Choosing N-representability conditions beyond P, Q and G: the valence electrons of SiF at 3.55 Å

SiF, with its nuclei 3.55 Å apart along z. We keep 11 electrons in 8 localized ROHF/cc-pVDZ orbitals of the doublet, and freeze the other 12. Filled in the mean field: 1 = pz(F), 2 = s(F), 3 = px(F), 4 = py(F), 5 = s(Si). Half filled: 6 = px(Si). Empty: 7 = py(Si), 8 = pz(Si).

H = Σ h_pq E_pq + ½ Σ (pq|rs)(E_pq E_rs − δ_qr E_ps), where E_pq = a_p†a_q + b_p†b_q, and a and b annihilate up and down electrons. Our bounds are for this finite model, defined by these rounded integrals, with h_pq = h_qp, (pq|rs) = (qp|rs) = (rs|pq) and all others zero. Repulsion integrals under 2 were replaced by their mean field. All energies are in millihartree.
h11 = −5571, h22 = −6992, h33 = −6086, h44 = −6083, h55 = −2632, h66 = −2280, h77 = −2277, h88 = −2865, h12 = −9, h15 = 54, h18 = −1194, h25 = −4, h28 = 115, h36 = 93, h47 = 132, h58 = −210
(11|11) = 690, (11|22) = 752, (11|33) = 698, (11|44) = 698, (11|55) = 170, (11|66) = 165, (11|77) = 165, (11|88) = 262, (22|22) = 892, (22|33) = 850, (22|44) = 850, (22|55) = 145, (22|66) = 144, (22|77) = 145, (22|88) = 250, (33|33) = 873, (33|44) = 787, (33|55) = 144, (33|66) = 143, (33|77) = 144, (33|88) = 240, (44|44) = 872, (44|55) = 144, (44|66) = 143, (44|77) = 144, (44|88) = 240, (55|55) = 428, (55|66) = 386, (55|77) = 380, (55|88) = 354, (66|66) = 384, (66|77) = 336, (66|88) = 316, (77|77) = 374, (77|88) = 312, (88|88) = 344
(12|12) = 147, (13|13) = 37, (14|14) = 37, (15|15) = 7, (16|16) = 2, (17|17) = 2, (18|18) = 93, (23|23) = 172, (24|24) = 172, (28|28) = 22, (34|34) = 43, (38|38) = 6, (48|48) = 6, (56|56) = 85, (57|57) = 82, (58|58) = 71, (67|67) = 21, (68|68) = 19, (78|78) = 19
(11|12) = 7, (11|15) = −7, (11|18) = 189, (11|28) = −13, (11|36) = −13, (11|47) = −18, (11|58) = 28, (22|12) = 9, (22|15) = −6, (22|18) = 222, (22|28) = −18, (22|36) = −17, (22|47) = −24, (22|58) = 27, (33|12) = 9, (33|15) = −6, (33|18) = 202, (33|28) = −17, (33|36) = −18, (33|47) = −22, (33|58) = 27, (44|12) = 9, (44|15) = −6, (44|18) = 202, (44|28) = −17, (44|36) = −16, (44|47) = −25, (44|58) = 27, (55|12) = −13, (55|15) = 4, (55|18) = −66, (55|28) = −2, (55|36) = 4, (55|47) = 6, (55|58) = −6, (66|12) = −12, (66|18) = −55, (66|28) = −2, (66|36) = 4, (66|47) = 5, (77|12) = −12, (77|18) = −54, (77|28) = −2, (77|36) = 4, (77|47) = 6, (77|58) = 4, (88|12) = −15, (88|15) = −3, (88|18) = −26, (88|28) = −6, (88|58) = 12
(12|15) = 2, (12|18) = 7, (12|28) = 56, (12|58) = −4, (13|23) = 3, (13|38) = 14, (14|24) = 3, (14|48) = 14, (15|58) = −22, (16|68) = −6, (17|78) = −6, (18|28) = −5, (18|36) = −6, (18|47) = −8, (18|58) = 3, (23|26) = −4, (23|38) = −4, (23|56) = 2, (24|27) = −6, (24|48) = −4, (24|57) = 2, (24|78) = 2, (28|58) = −2, (34|37) = −2, (45|57) = 2, (56|68) = 2, (57|78) = 4

How cheaply can we bound the energy E of the lowest doublet to within 0.4? The variational 2-RDM (two-electron reduced density matrix) lower bound, or bootstrap, is a semidefinite program. Its unknowns are the one- and two-body moments (expectation values), and it minimizes ⟨H⟩ under conditions that the true state meets. The moments that it finds, the minimizer, need not be those of any state. They can be taken real, and averaged over spin rotations and the changes of orbitals' signs that leave H unchanged. For an open shell, averaging over rotations makes the program smaller but the bound weaker. We start with the sum rules ⟨N⟩ = 11, ⟨E_pq N⟩ = 11⟨E_pq⟩ and ⟨S²⟩ = ¾, and with ⟨O†O⟩ ≥ 0 for every O that removes two electrons (the P condition), adds two (Q) or moves one (G). At each step we try further conditions, going on to larger ones, up to a limit, if none gains much. We shortlist them by their results, and from that list keep the cheapest that meets the target, or else the cheapest that gains at least nine tenths as much as the best.

For orbital 1, say, n1 = E11, m1 = 2 − n1, q1 = n1 − 1, S1 is its spin, and z1, s1 and d1 project on zero, single and double occupation. A configuration lists the number of electrons in each orbital. The upper bound comes from a trial state, here the lowest doublet eigenvector, at −31715.634. Its main configurations, with their weights rounded down, are 22222010 56.8%, 12222011 31.1%, 02222012 9.0%, 22220210 1.0%, 12220211 0.63%, 22122110 0.34%. Numbers are computed in floating point unless they are called proved. Proved bounds are rounded outwards. Unproved energies and gains can be off by 1 in their last digit, as we round them so that they add up. Working uses the printed numbers, an expectation value given without working uses the unrounded moments, and a 0 may be a small number rounded.

Step 1. P, Q and G give −31726.544, which leaves a gap of 10.910. We show a few of the moments, rounded, in units of 10⁻⁴. We mostly pick ones that differ a lot from the trial state's, or that a test below depends on.
moment | meaning | trial state | minimizer
n6 | electrons in px(Si) | 433 | 3754
s7 | py(Si) singly occupied | 9994 | 7598
z5 | s(Si) empty | 210 | 530
S5·S6 | spin correlation of s(Si) and px(Si) | 0 | 139
S5·S7 | spin correlation of s(Si) and py(Si) | 4 | 236
E75² | a pair from s(Si) to py(Si) | 0 | −1096
E85² | a pair from s(Si) to pz(Si) | −732 | −1733
Against the trial state, the minimizer changes the terms of H that move no electrons by +15.39. Among the others, it saves most on moving a pair from s(Si) to py(Si) (−8.98), then a pair from s(Si) to pz(Si) (−7.11), then an electron from pz(F) to pz(Si) (−6.53).

To find the numbered tests, we scan thousands of simple inequalities at the minimizer, and pick a few that it breaks, favouring short ones with a large estimated gain.

(1) While s(Si) holds one electron, the other orbitals have spin 0 or 1, to make ½ in all. Then S5·S = ½(S² + S5² − (S − S5)²) is ¾ or −¼. So S5·S ≤ ¾ s5.
⟨S5·S⟩ = ⟨¾ s5 + S1·S5 + S2·S5 + S3·S5 + S4·S5 + S5·S6 + S5·S7 + S5·S8⟩ = ¾(43) + (−106) + 0 + (−5) + (−1) + 139 + 236 + 78 ≈ 373
⟨¾ s5 − S5·S⟩ = ¾(43) − 373 ≈ −341, which is impossible. The trial state gives 8.4.

(2) W = S1·S5 − 3 S5·S7 vanishes unless s(Si) has an unpaired electron. If only orbital 1 has one too, W ≥ −¾, and if only 7 has, W ≥ −¾. If both have, W is −½ in the quartet and ½ ± ½√13 in the doublets. So, rounding down, W ≥ −(11/8) s5.
⟨(11/8) s5 + S1·S5 − 3 S5·S7⟩ = (11/8)(43) + (−106) − 3(236) ≈ −755, which is impossible. The trial state gives 2.9.

Erdahl's T1 condition is ⟨O†O + OO†⟩ ≥ 0 for any sum O of products of three annihilators. The three-body terms cancel. T2 is like T1, but for products of a creator followed by two annihilators. Braces limit O to some orbitals. Three sets in braces give the orbitals for each of O's three factors. Doublet or quartet limits O to that spin. We can ask that a few orbitals have a positive reduced density matrix, with only the electron numbers and spins that the other orbitals can complete. Its higher moments are new unknowns, shared with any other condition on those orbitals. The Brillouin conditions are ⟨[H, E_pq]⟩ = 0, which holds in any eigenstate.
A condition's cost is its number of Lagrange multipliers: one for an equation or inequality, and r(r + 1)/2 for each spin block with r rows, which makes 6304 for P, Q and G. Its least eigenvalue is that of its matrix at the current minimizer, in the moments' units, with a row for each distinct product of operators. Its gain is the rise in the bound when we add it and solve again. A density matrix has a row for each allowed state. Higher moments are chosen to make the least eigenvalue as large as possible, even where kept conditions share them.
To search for good orbitals for a type of condition, we estimate the gains of many choices, solve with up to three of the most promising, and list the best. Other candidates may just take the orbitals of a numbered test. In all we solve with 11 conditions, and list 8.
condition | cost | least eigenvalue | gain
(1) for every choice of orbitals | 8 | – | 2.119
Brillouin conditions | 28 | – | 0.000
quartet T1 on {1,5,6,7,8} | 55 | −167 | 0.119
doublet T1 on {5}{6,7}{1,6,7,8} | 78 | −300 | 2.782
density matrix of {1,5,7} | 104 | −29 | 2.917
(2) for every choice of orbitals | 336 | – | 3.848
T2 on {5,6,7} | 423 | −311 | 3.452
T2 on {1,5,7}†{5}{1,5,6,7,8} | 456 | −308 | 4.924
Nothing comes from the Brillouin conditions, since P, Q and G are the same in any orbitals, so that no rotation of the minimizer can lower its energy. We keep T2 on {1,5,7}†{5}{1,5,6,7,8}, and the gap falls to 5.986.

Step 2.
moment | meaning | trial state | minimizer
m1 | holes in pz(F) | 5081 | 4656
n6 | electrons in px(Si) | 433 | 2538
n8 | electrons in pz(Si) | 5151 | 4525
s7 | py(Si) singly occupied | 9994 | 8691
E81 | an electron from pz(F) to pz(Si) | −2940 | −2705

(3) Let T = S1 + S4, the spin of pz(F) and py(F), and R = S − T. They must couple to spin ½, so T·S = ½(S² + T² − R²) is 0 if T² = 0, and otherwise has these ranges: T² = ¾, −¼ to ¾; T² = 2, −½ to 1. So T² + 3 T·S ≥ 0.
⟨T²⟩ = ⟨¾ s1 + ¾ s4 + 2 S1·S4⟩ = ¾(2670) + ¾(83) + 2(−3) ≈ 2059
⟨T·R⟩ = ⟨S1·S2 + S1·S3 + S1·S5 + S1·S6 + S1·S7 + S1·S8 + S2·S4 + S3·S4 + S4·S5 + S4·S6 + S4·S7 + S4·S8⟩ = −1 + 0 + 13 + (−320) + (−1652) + (−1606) + 0 + 0 + 2 + (−15) + (−38) + (−9) = −3626
With T·S = T² + T·R, ⟨T² + 3 T·S⟩ = ⟨4 T² + 3 T·R⟩ = 4(2059) + 3(−3626) = −2642, which is impossible. The trial state gives 88.

(4) The spin of py(Si) can couple to pz(Si) only while that holds one electron, and S7·S8 is −¾ in a singlet and ¼ in a triplet. So S7·S8 ≤ ¼ s8.
⟨¼ s8 − S7·S8⟩ = ¼(2352) − 924 = −336, which is impossible. The trial state gives 25.6.

(5) The spin of pz(F) can't pair fully with py(Si) and pz(Si) at once. They have spin j ≤ 1, and its product with a spin ½ is at least −(j + 1)/2. So S1·(S7 + S8) ≥ −s1.
⟨s1 + S1·S7 + S1·S8⟩ = 2670 + (−1652) + (−1606) = −588, which is impossible. The trial state gives 40.

T2′ extends T2 by letting each of its two squares add its own single annihilators, on any of the same orbitals, to O.
We solve with 15 conditions, and list 10.
condition | cost | least eigenvalue | gain
(3) alone | 1 | – | 0.709
(5) alone | 1 | – | 0.123
T2 on {5,8} | 39 | −34 | 0.094
(4) for every choice of orbitals | 56 | – | 0.437
T2′ on {7,8} | 81 | −301 | 0.110
density matrix of {1,7,8} | 104 | −47 | 1.233
(2) for every choice of orbitals | 336 | – | 0.312
T2 on {1,5,7}†{5,8}{1,5,8} | 345 | −360 | 1.154
T1 on {5,7}{1,5,8}{1,6,8} | 370 | −322 | 2.146
doublet T1 on {5,7}{5,6,8}{1,6,7,8} | 435 | −322 | 2.298
The last addition has cut the gain of (2) for every choice of orbitals from 3.848 to 0.312. We keep T1 on {5,7}{1,5,8}{1,6,8}, and the gap falls to 3.840.

Step 3.
moment | meaning | trial state | minimizer
n6 | electrons in px(Si) | 433 | 2320
s7 | py(Si) singly occupied | 9994 | 8681
z5 | s(Si) empty | 210 | 268
S5·S7 | spin correlation of s(Si) and py(Si) | 4 | 18
E81 | an electron from pz(F) to pz(Si) | −2940 | −2804

(6) The spin of py(Si) can couple to s(Si) only while that holds one electron. So S5·S7 ≤ ¼ s5.
⟨¼ s5 − S5·S7⟩ = ¼(52) − 18 = −5, which is impossible. The trial state gives 0.8.

We solve with 13 conditions, and list 8.
condition | cost | least eigenvalue | gain
(6) alone | 1 | – | 0.044
Brillouin conditions | 28 | – | 0.165
T2′ on {5,8} | 81 | −22 | 0.060
T1 on {6,7}{6,7}{1,3,4,5} | 146 | −107 | 0.323
quartet T1 on {1,2,4,5,7,8} | 210 | −4.7 | 0.003
T2 on {1,5,8} | 423 | −107 | 0.716
doublet T1 on {5,7}{5,6,8}{1,6,7,8} | 435 | −83 | 0.255
T2 on {1,5}†{1,5,8}{5,7,8} | 484 | −81 | 0.872
We keep T2 on {1,5}†{1,5,8}{5,7,8}, and the gap falls to 2.968.

Step 4.
moment | meaning | trial state | minimizer
m1 | holes in pz(F) | 5081 | 4633
q7 | excess electrons in py(Si) | 6 | −1618
s7 | py(Si) singly occupied | 9994 | 8354
m1q7 | holes in pz(F) times excess electrons in py(Si) | 6 | −871
E81 | an electron from pz(F) to pz(Si) | −2940 | −2951
Against the trial state, the minimizer changes the terms of H that move no electrons by +12.04. Among the others, it saves most on moving an electron from pz(F) to pz(Si) (−8.11), then a pair from s(Si) to py(Si) (−4.06), then a pair from s(Si) to pz(Si) (−2.70).

(7) While pz(F) holds one electron, the other orbitals have spin 0 or 1, to make ½ in all. Then S1·S = ½(S² + S1² − (S − S1)²) is ¾ or −¼. So S1·S ≥ −¼ s1.
⟨S1·S⟩ = ⟨¾ s1 + S1·S2 + S1·S3 + S1·S4 + S1·S5 + S1·S6 + S1·S7 + S1·S8⟩ = ¾(2679) + (−1) + 0 + (−2) + (−13) + (−84) + (−1329) + (−1590) ≈ −1010
⟨¼ s1 + S1·S⟩ = ¼(2679) + (−1010) ≈ −340, which is impossible. The trial state gives 25.2.

(8) An odd number of electrons in pz(F), py(Si) and pz(Si) leaves a net spin. With Y = m1 + q7 − n8 and T = S1 + S7 + S8, Y + 2Tz is odd, so its square is at least 1, and averaging over rotations gives 3Y² + 4T² ≥ 3.
⟨Y²⟩ = ⟨1 + m1 + n8 + 2 z1 − s7 + 2 d8 + 2 m1q7 − 2 m1n8 − 2 q7n8⟩ = 10000 + 4633 + 4722 + 2(977) − 8354 + 2(1076) + 2(−871) − 2(6626) − 2(−572) = 1257
⟨T²⟩ = ⟨¾ s1 + ¾ s7 + ¾ s8 + 2 S1·S7 + 2 S1·S8 + 2 S7·S8⟩ = ¾(2679) + ¾(8354) + ¾(2571) + 2(−1329) + 2(−1590) + 2(693) = 5751
⟨3Y² + 4T² − 3⟩ = 3(1257) + 4(5751) − 30000 = −3225, which is impossible. The trial state gives 373.

We solve with 17 conditions, and list 10.
condition | cost | least eigenvalue | gain
(7) alone | 1 | – | 0.203
(8) alone | 1 | – | 0.135
(7) for every choice of orbitals | 8 | – | 0.252
T2 on {1,7,8}†{8}{1,7} | 99 | −212 | 0.254
T1 on {6,7}{3,6,7}{5,6,7} | 115 | −103 | 0.208
T2 on {1,7,8} | 423 | −216 | 0.307
doublet T1 on {5,8}{5,6,7}{1,6,7,8} | 435 | −107 | 0.372
density matrix of {1,5,7,8} | 847 | −6.6 | 1.650
T1 on {1,5,6,7,8} | 875 | −124 | 0.458
T2 on {1,7,8}†{1,7,8}{1,5,7,8} | 1206 | −218 | 0.333
We keep the density matrix of {1,5,7,8}, and the gap falls to 1.318.

Step 5.
moment | meaning | trial state | minimizer
d6 | px(Si) doubly occupied | 186 | 124
q7 | excess electrons in py(Si) | 6 | −2119
s7 | py(Si) singly occupied | 9994 | 7796
m5n6 | holes in s(Si) times electrons in px(Si) | 746 | 854
E75² | a pair from s(Si) to py(Si) | 0 | −595

(9) An odd number of electrons in s(F) and s(Si) leaves a net spin. With Y = m2 − m5 + 2 n6 − 1 and T = S2 + S5, Y + 2Tz is odd, so 3Y² + 4T² ≥ 3.
⟨Y²⟩ = ⟨1 − m2 + 3 m5 + 2 z2 + 2 z5 + 8 d6 − 2 m2m5 + 4 m2n6 − 4 m5n6⟩ = 10000 − 3 + 3(514) + 2(0) + 2(238) + 8(124) − 2(1) + 4(1) − 4(854) = 9593
⟨T²⟩ = ⟨¾ s2 + ¾ s5 + 2 S2·S5⟩ = ¾(2) + ¾(37) + 2(0) = 29.25
⟨3Y² + 4T² − 3⟩ = 3(9593) + 4(29.25) − 30000 = −1104, which is impossible. The trial state gives 781. Mixing in 1104/1885 ≈ 59% of the trial state would repair it, so alone it can close at most that much of the gap.

We solve with 10 conditions, and list 7.
condition | cost | least eigenvalue | gain
(9) alone | 1 | – | 0.041
T2′ on {1,2} | 81 | 0.04 | 0.000
T2 on {1,5,8}†{6}{1,5} | 99 | −54 | 0.088
density matrix of {2,5,6} | 104 | −3.1 | 0.127
doublet T1 on {5,6}{6,7,8}{1,6,7,8} | 351 | −70 | 0.161
density matrices of {1,5,6}, {3,5,6}, {4,5,7} and {5,6,8} | 416 | −3.8 | 0.432
T2 on {5,6,8} | 423 | −13 | 0.046
We keep the density matrices of {1,5,6}, {3,5,6}, {4,5,7} and {5,6,8}, and the gap falls to 0.886.

Step 6.
moment | meaning | trial state | minimizer
n6 | electrons in px(Si) | 433 | 2201
q7 | excess electrons in py(Si) | 6 | −1683
s7 | py(Si) singly occupied | 9994 | 8243
E75² | a pair from s(Si) to py(Si) | 0 | −483
E85² | a pair from s(Si) to pz(Si) | −732 | −972

We solve with 23 conditions, and list 12. From a long list like this one we also drop some at random, but never the best of all.
condition | cost | least eigenvalue | gain
quartet T1 on {1,2,3,4,5,6} | 210 | 646 | 0.000
T2 on {1,5,8}†{6}{1,5,8} | 216 | −31 | 0.006
doublet T1 on {5,6}{6,7,8}{1,6,7,8} | 351 | −2.1 | 0.006
T2 on {1,2,3} | 423 | 0.14 | 0.000
density matrix of {5,6,7,8} | 847 | −0.64 | 0.521
quartet T1 | 1596 | 24 | 0.000
T2 on {1,5,6,8} | 2380 | −33 | 0.007
T2 on {1,3,5,6,7,8}†{5}{1,3,5,6,7,8} | 2676 | −33 | 0.052
T1 on {1,2,5,6,7,8} | 2695 | −3.4 | 0.012
T2′ on {5,6,7,8} | 2928 | −7.8 | 0.149
T2′ on {1,5,6,7,8}†{1,5,6}{5,7,8} | 5380 | −20 | 0.284
T1 on {1,3,4,5,6,7,8} | 6958 | −20 | 0.041
We keep the density matrix of {5,6,7,8}, and the gap falls to 0.365.

These six additions cost 3420, and meet the target. Leaving out each addition in turn would lose 0.000, 0.277, 0.000, 1.236, 0.024 and 0.521. So T2 on {1,5}†{1,5,8}{5,7,8}, the costliest that the target can spare, could now be dropped, which would save 484 and leave a gap of 0.365. For comparison, P, Q and G would leave 6.529 with all of T1 at a cost of 15792, or 0.278 with all of T2′ at a cost of 164856.

For the member of the multiplet with Sz = S, which S₊ annihilates, instead of the average over rotations, P, Q and G alone would cost 18200 and leave an energy gap of 4.368.

For the conditions that we kept, the Lagrange multipliers write H as a constant plus terms with nonnegative expectation values (a sum-of-squares certificate, too long to print). Rounding them and the trial state, checking in exact arithmetic and rounding the result outwards proves −31716.000 ≤ E ≤ −31715.634.
Evaluating the certificate in the trial state shows where the remaining gap is, rounded so as to add up: 0.016 in P, 0.085 in Q, 0.150 in G, 0.008 in T1 on {5,7}{1,5,8}{1,6,8}, 0.030 in the density matrix of {1,5,7,8}, 0.016 in the density matrices of {1,5,6}, {3,5,6}, {4,5,7} and {5,6,8} and 0.060 in the density matrix of {5,6,7,8}. The other conditions have under 0.001 each.